A Delsarte–Yudin test of the axes through an extended cyclic code of length 9 and dimension 5 over GF(3) as a ground state of −ln r on ℝP¹⁷

N = 243 undirected axes in ℝ¹⁸ act as classical particles. Two at an angle θ have the distance r = sin θ. The energy E sums −ln r over all 29403 pairs, and E₀ is its minimum. The candidate is the axes through the sequences of length 8 over GF(3) that obey the linear recurrence with characteristic polynomial z⁵ + z⁴ + z³ + 2z² + 1, each followed by its sum, with each symbol replaced by a vertex of an equilateral triangle centred at 0 and the whole vector normalized.

Bounds are rounded outwards (lower ones down, upper ones up). Unlike other decimals, differences from a bound (also as percentages) use its printed value.

Words that differ in w places have the inner product 1 − (1/6)w. The code is linear, and listing it gives each word's partners as 36 at w = 4, 72 at w = 5, 24 at w = 6, 72 at w = 7, 36 at w = 8, 2 at w = 9. For axes these inner products are squared.

With t = cos²θ, a pair has f(t) = −½ ln(1 − t). The zonal polynomials of ℝP¹⁷ are P₁ = (18t − 1)/17, P₂ = (440t² − 120t + 3)/323, P₃ = (4576t³ − 2640t² + 330t − 5)/2261, … Decimals are calculated from unrounded values, and then rounded.
t | partners n | f | P₁ | P₂ | P₃
0 | 24 | 0 | −1/17 | 3/323 | −5/2261
1/36 | 144 | 0.0140854 | −1/34 | 1/52326 | 232/235467
1/9 | 72 | 0.0588915 | 1/17 | −397/26163 | 3901/1648269
1/4 | 2 | 0.143841 | 7/34 | 1/646 | −16/2261
So E/N = ½ Σ n f = 3.2781. The candidate's structure factors S_k = 1 + Σ n P_k are S₁ = 0, S₂ = 44/323, S₃ = 4471/3591, so it's a 1-design. Any configuration's S_k are sums of squares, and for h = Σ c_k P_k,
2E/N = 243c₀ − h(1) + Σ n (f − h) + Σ_(k≥1) c_k S_k.
A bound needs h ≤ f and c₁, c₂, … ≥ 0.

Interpolating f at its own 0, 1/36, 1/36, 1/9, 1/9, 1/4, 1/4 gives Newton coefficients 0, 0.507076, 0.259557, 0.189805, 0.157751, 0.161543, 0.174425, and h = 0.0302742 + 0.555447 P₁ + 0.298275 P₂ + 0.201018 P₃ + 0.128881 P₄ + 0.0611304 P₅ + 0.0146916 P₆. It proves E₀/N ≥ 3.0334, and misses the candidate by (c₂S₂ + c₃S₃ + c₄S₄ + c₅S₅ + c₆S₆)/2 ≈ 0.245.

In an ideal 2-design, the 242 partners would have Σt = 25/2, Σt² = 41/40. Radau quadrature puts them at 0 and the root of 500t − 41, that is at 0, 0.082, with weights 89.56, 152.44. Let h touch f nearby. The divided differences of f at 0, 1/10, 1/10 are
order 0: 0, 0.0526803, 0.0526803
order 1: 0.526803, 0.555556
order 2: 0.28753
Newton's products expand as
t = 1/18 + (17/18) P₁
t(t − 1/10) = 1/360 + (323/1980) P₁ + (323/440) P₂
So h = 0.0300655 + 0.544441 P₁ + 0.211073 P₂. The slack f − h = t(t − 1/10)² f⁽³⁾(ξ)/6 is nonnegative, like every derivative of f. Hence E₀/N ≥ (243c₀ − h(1))/2 ≈ (243 × 0.0300655 − 0.78558)/2, and
3.2601 ≤ E₀/N ≤ 3.2781.

These bounds differ by 0.0180, which is 4.7% of the 0.385 saved over random positions. Of the slack, 11.6% comes from t = 1/36, 0.6% from t = 1/9, 7.6% from t = 1/4 and 80.2% from S₂.

Lower degrees give 3.208 (degree 1, contacts at 0.052).